Sums of squares for the gap of a qutrit chain with a matrix-product ground state

On an infinite chain with the states |0⟩, |1⟩, |2⟩, Ω has amplitudes ⋯A(s₁)A(s₂)⋯, where
A(0) = [[0,1], [−2,−2]]
A(1) = [[1,2], [2,0]]
A(2) = [[1,1], [0,1]]
In H = Σhᵢ, each h projects 2 adjacent sites on the kernel of their density matrix in Ω. Bound the bulk gap Δ.

All bounds are rounded outwards (lower ones down, upper ones up). The percentage width comes from the printed bounds, as does the percentage after “at least”, which is rounded down.

The entries of A(s₁)A(s₂) give the 2-site states that occur in Ω:
(1,1): −2|00⟩ + 2|01⟩ − 4|10⟩ + 5|11⟩ + |12⟩ − 2|20⟩ + 3|21⟩ + |22⟩
(1,2): −2|00⟩ + |02⟩ − 3|10⟩ + 2|11⟩ + 3|12⟩ − |20⟩ + 2|21⟩ + 2|22⟩
(2,1): 4|00⟩ − 6|01⟩ − 2|02⟩ + 2|11⟩ + 2|12⟩ − 2|20⟩ + 2|21⟩
(2,2): 2|00⟩ − 4|01⟩ − 4|02⟩ + 2|10⟩ + 4|11⟩ + 2|12⟩ − 2|20⟩ + |22⟩
They span 4 of 9 dimensions. Products of length 2 span all 2×2 matrices and 3 sites have exactly 4 zero-energy states. So on any longer stretch those differ only by their end indices, and Ω is the infinite chain's only one. The range of h is the orthogonal complement, spanned by these vectors:
|00⟩ − |10⟩ − |12⟩ − |21⟩ + 2|22⟩
|00⟩ + |01⟩ − |02⟩ + |12⟩ + 2|20⟩ + |21⟩
2|02⟩ + 2|10⟩ + |11⟩ + |21⟩
2|00⟩ + |01⟩ + 2|02⟩ + |11⟩ + |12⟩ − |20⟩ − 2|21⟩
|00⟩ + 2|01⟩ + 2|10⟩ − 2|11⟩ − 4|20⟩ + 2|21⟩ + 2|22⟩

The transfer map E(X) = ΣA(s)XA(s)ᵀ is [[2,3,3,6], [2,1,2,−1], [2,2,1,−1], [8,4,4,5]] on X₁₁,X₁₂,X₂₁,X₂₂. From (x + 1)(x − 11)(x² + x − 10) = 0 its top eigenvalue is λ = 11, with left eigenvector L = [[4,3], [3,3]] and right R = [[14,1], [1,20]]. The next in modulus is −3.70, so the correlation length is 0.918.

One site has density matrix [[260,−352,−198], [−352,752,447], [−198,447,330]]/1342. A single mode Σₓe^(ikx)(Oₓ − ⟨O⟩)Ω is orthogonal to Ω, so Δ is at most its energy f/S, where f and S are the Fourier sums over all x of ⟨O₀†HOₓ⟩ and of the connected Cₓ = ⟨O₀†Oₓ⟩. Cₓ and S come from unrounded values:
O | ⟨O⟩ | C₀, C₁, C₂ | f | k | S | Δ ≤
|0⟩⟨0| | 130/671 | 0.156, −0.0164, 0.00705 | 0.17177 − 0.0011155 cos k | π | 0.20935 | 0.826
|0⟩⟨1| | −16/61 | 0.492, −0.0109, 0.0114 | 0.411 + 0.0379 cos k | π | 0.547 | 0.683
|0⟩⟨2| | −9/61 | 834/3721, 0.0397, −0.00390 | 0.1632 + 0.06716 cos k | 2π/3 | 0.1905 | 0.681
|1⟩⟨0| | −16/61 | 0.125, −0.0109, 0.0114 | 0.1367 − 0.003488 cos k | π | 604/3355 | 0.779
|1⟩⟨1| | 376/671 | 0.246, 0.0193, −0.000961 | 0.370 + 0.0493 cos k | 0 | 0.286 | 1.47
|1⟩⟨2| | 0.333 | 0.135, −0.00960, 0.0113 | 0.1617 − 0.01267 cos k | π | 0.1825 | 0.956
|2⟩⟨0| | −9/61 | 0.172, 0.0397, −0.00390 | 0.2008 + 0.08167 cos k | π/2 | 0.1794 | 1.12
|2⟩⟨1| | 0.333 | 0.449, −0.00960, 0.0113 | 0.570 + 0.0490 cos k | π | 0.497 | 1.05
|2⟩⟨2| | 15/61 | 690/3721, −0.0132, 0.00179 | 0.244 + 0.0117 cos k | π | 734/3355 | 1.07
Optimizing a plane wave of one tensor B that replaces the A's on 1, 2, 3, 4, 5 sites (8, 24, 72, 216, 648 parameters, 2 s) gives Δ ≤ 0.188, 0.17634, 0.17617, 0.17616, 0.17616 at k = π.

Lower bounds. Let εₘ be the least nonzero level of m consecutive terms with open ends. Terms more than 1 apart commute, so their products are ≥ 0, and ‖h‖ ≤ 1. Squaring the block and adding its translates, as Knabe did, then gives Δ ≥ (mεₘ − 1)/(m − 1), which no length below makes positive. Gosset and Mozgunov's weights j(m + 1 − j) on the terms give (25/21)(ε₄ − 1/5) at m = 4. More flexibly, a semidefinite program makes Σᵢⱼhᵢhⱼ/(m − |i − j|) − γΣhᵢ/m + Y⊗1 − 1⊗Y ≥ 0 on the block, where Y acts on the excited states of m − 1 terms, within each class of strings that they connect. Over all translates Y cancels and only distant products are missing, so H² ≥ γH and Δ ≥ γ.
m | largest matrix | εₘ ≥ | Gosset–Mozgunov | unknowns in Y | γ | seconds
2 | 27 | 0.2878 | none | 15 | fails (≈ −0.058) | 0.02
3 | 81 | 0.2486 | none | 276 | 0.1695 | 0.1
4 | 243 | 0.2227 | 0.0270 | 3003 | 0.17573 | 9

What mattered at m = 3. Each version of that inequality is limited by a worst block state (uncertified), whose products at distance 0, 1, … add up to about the best γ, in units of its energy. With Y = 0 it has 39, 51, 10% of its energy on successive terms, whereas Y forces equal shares.
version | products by distance | γ
Y = 0 | 1.000, −1.129, 0.026 | none
no products beyond distance 1 | 1.0000, −0.9817 | 0.0182
full | 1.000, −0.876, 0.046 | 0.1695

So 0.17573 ≤ Δ ≤ 0.17616, a width of 0.24% of the upper bound. The level ε₄ exceeds Δ by at least 26%. A ring of 9 sites has gap 0.191 (uncertified), but these bounds are for the infinite chain.